Frustrating spins 1/2 on an 11-site fragment of the triangular lattice

All 11 sites have spin s = 1/2. H = Σ J Sᵢ·Sⱼ over 16 bonds:
J = 1 on 1–2, 2–3, 3–6, 4–6, 5–6, 6–7, 6–8, 6–9, 9–10, 10–11
J = x on 3–4, 3–5, 4–7, 5–8, 7–9, 8–9
As x rises from 0, bound the first point x* at which the ground state's total spin changes.

Bounds are rounded outwards (lower ones down, upper ones up), and the intercepts and slopes of the states' lines are rounded up. Percentages come from the printed bounds.

Write H = A + xB. For x ≤ 0, Lieb–Mattis applies to the sublattices {1,3,4,5,7,8,9,11} and {2,6,10}, of spins 8×1/2 = 4 and 3×1/2 = 3/2, so S = 5/2. Let E be the lowest energy with S = 5/2, and F that of the other 5 sectors. Certified diagonalization (<0.1 s) gives, at x = 0:
S | multiplets | energy ≥ | slope ⟨B⟩ ≤
1/2 | 132 | −3.282 | 0.023
3/2 | 165 | −3.603 | 0.813
5/2 | 110 | −3.886 | 1.335
7/2 | 44 | −2.484 | 1.406
9/2 | 10 | −1.035 | 1.498
11/2 | 1 | 2.499 | 1.501

Split B into solvable pieces, with S(…) summing spins:
  0.5 S₃·S(4,5) ≥ −0.5×(1/2)×(1 + 1) = −0.5; likewise S₉·S(7,8)
  0.5 S₄·S(3,7) ≥ −0.5×(1/2)×(1 + 1) = −0.5; likewise S₅·S(3,8), S₇·S(4,9) and S₈·S(5,9)
Pairs in several pieces get their full J: 2×0.5 = 1 on 3–4, 4–7 (and pairs equivalent by symmetry). So B ≥ −2×0.5 − 4×0.5 = −3. By Weyl, F ≥ −3.603 − 3x while E's state at x = 0 gives E ≤ −3.885 + 1.335x, so x* ≥ 0.282/4.335 ≥ 0.0650.

E and F are concave, so they lie above their chords and below their states' lines ⟨A⟩ + x⟨B⟩. The spin holds while one of E's lines is under F's chords, and has changed once one of F's lines is under E's chords. A coarse scan first finds the spin changed at x = 0.5, so start there.
x = 0.5: E ≥ −3.28 with line −3.779 + 1.002x, and F ≥ −3.87 (S = 1/2) with line −2.935 − 1.866x.
  −3.885 + 1.335x minus F's chord is −0.282 at 0 and 0.6525 at 0.5, so x* ≥ 0.5×0.282/0.9345 ≥ 0.15.
  −2.935 − 1.866x minus E's chord is 0.951 at 0 and −0.588 at 0.5, so x* ≤ 0.5×0.951/1.539 ≤ 0.31.
x = 0.2: E ≥ −3.626 with line −3.876 + 1.26x, and F ≥ −3.526 (S = 3/2) with line −3.499 − 0.126x.
  [0, 0.2] is safe: at worst, at 0.2, −3.624 < −3.526.
  −3.876 + 1.26x minus F's chord is −0.098 at 0.2 and 0.624 at 0.5, so x* ≥ 0.2 + 0.3×0.098/0.722 ≥ 0.240.
  −3.499 − 0.126x minus E's chord is 0.1018 at 0.2 and −0.282 at 0.5, so x* ≤ 0.2 + 0.3×0.1018/0.3838 ≤ 0.280.
x = 0.3: E ≥ −3.502 with line −3.862 + 1.202x, and F ≥ −3.553 (S = 3/2) with line −3.437 − 0.383x.
  −3.862 + 1.202x minus F's chord is −0.0956 at 0.2 and 0.0516 at 0.3, so x* ≥ 0.2 + 0.1×0.0956/0.1472 ≥ 0.2649.
  −3.437 − 0.383x minus E's chord is 0.1124 at 0.2 and −0.0499 at 0.3, so x* ≤ 0.2 + 0.1×0.1124/0.1623 ≤ 0.2693.
x = 0.267: E ≥ −3.5419 with line −3.8682 + 1.2226x, and F ≥ −3.5409 (S = 3/2) with line −3.4545 − 0.3232x.
  [0.2, 0.267] is safe: at worst, at 0.267, −3.5417 < −3.5409.
  −3.8682 + 1.2226x minus F's chord is −0.0008658 at 0.267 and 0.05158 at 0.3, so x* ≥ 0.267 + 0.033×0.0008658/0.0524458 ≥ 0.2675.
  −3.4545 − 0.3232x minus E's chord is 0.0011056 at 0.267 and −0.04946 at 0.3, so x* ≤ 0.267 + 0.033×0.0011056/0.0505656 ≤ 0.2678.

So 0.2675 ≤ x* ≤ 0.2678. The width is 0.11% of the lower end, and Weyl's bound reached 24% of that end. To first order in x, S = 1/2 would cross at (−3.282 + 3.886)/(1.335 − 0.023) ≈ 0.460. Classical spins start to cant near 0.250. Further diagonalization finds a ground state with S = 3/2 at x = 0.269; S = 1/2 at x = 0.5, 1, 1.5, 2, 3, 5 and 10.